Temple and Schur bounds for Fe₄ as a cubane

All 4 sites are Fe³⁺ (s = 5/2). H = Σ J Sᵢ·Sⱼ over 6 bonds (model values, cm⁻¹):
J = 50 on 3–4
J = 40 on 1–2, 1–3, 2–3, 2–4
J = 30 on 1–4
Bound E(S), the lowest energy of total spin S, and find the ground state's spin.

Bounds are rounded outwards (lower ones down, upper ones up), and the squared elements w and the terms of Schur's sum are rounded up. Errors and differences come from the printed numbers.

With S(…) summing spins, H is H₀ = 30 S₁·S₄ + 40 S(1,4)·S₃ + 40 S(1,3,4)·S₂ plus V = 10 S₃·S₄. If S(1,4) and S(1,3,4) have spins a and b, H₀ has Kambe's levels ε = −5 a(a+1) + 20 S(S+1) − 612.5. Also 10 S₃·S₄ ≥ −10×(5/2)×(5/2 + 1) = −87.5.

By Weyl, a sector's nth level is at least its nth ε − 87.5; ρ is this bound for n = 2. Its first Kambe state has ⟨H⟩ = η ≥ E, where each bond of V adds J × projection factors × the dot product of the groups it joins. V's squared elements w to other states follow from 6j symbols, and only nonzero ones are listed. Temple gives E ≥ η − Σw/(ρ − η) if η < ρ. The Schur complement gives E ≥ L if L < ρ and Σ w/(ε − 87.5 − L) ≤ η − L.

S = 0, 6 multiplets: (a, b) = (5, 5/2) at ε = −762.5, (4, 5/2) at −712.5, (3, 5/2) at −672.5, (2, 5/2) at −642.5, …
  η = −762.5 + 10×(1/2)×(−15) = −837.5, and ρ = −800.
  To (4, 5/2) at −712.5: w = 10²×275/144 < 191
  Temple: E ≥ −837.5 − 191/37.5 ≥ −842.60.
  Schur: L = −842.05 works, as 191/42.05 ≤ 4.543 ≤ 4.55.

S = 1, 15 multiplets: (a, b) = (5, 5/2) at ε = −722.5, (5, 7/2) at −722.5, (4, 3/2) at −672.5, (4, 5/2) at −672.5, …
  η = −722.5 + 10×(1/2)×(−15) = −797.5. The lowest ε is degenerate, so Weyl's E ≥ −810 stands.

Diagonalization certifies −840.1242 ≤ E(0) ≤ −840.1241. Errors from that upper end, relative to η − E ≈ −837.5 + 840.1241 = 2.6241, with Schur and Ritz keeping the lowest Kambe states exactly:
  Weyl: ≥ −850 (376%)
  Temple: ≥ −842.60 (94%)
  1 state: ≥ −842.05 (73%), ≤ −837.5 (100%)
  2 states: ≥ −840.24 (4.4%), ≤ −839.96 (6.3%)
  3 states: ≥ −840.1294 (0.20%), ≤ −840.1159 (0.31%)
  5 states: ≥ −840.1243 (<0.01%), ≤ −840.1241 (<0.01%)
Second-order perturbation theory, −837.5 − 191/50 ≈ −841.32, is too low by 46% of η − E.

For other spins Weyl gives E(2) ≥ −730 from (5, 5/2), E(3) ≥ −610 from (5, 5/2), E(4) ≥ −450 from (5, 5/2), and no less for the rest. So S = 0 is lowest, by between −810 + 840.1241 = 30.1241 and −797.5 + 840.1242 = 42.6242 cm⁻¹.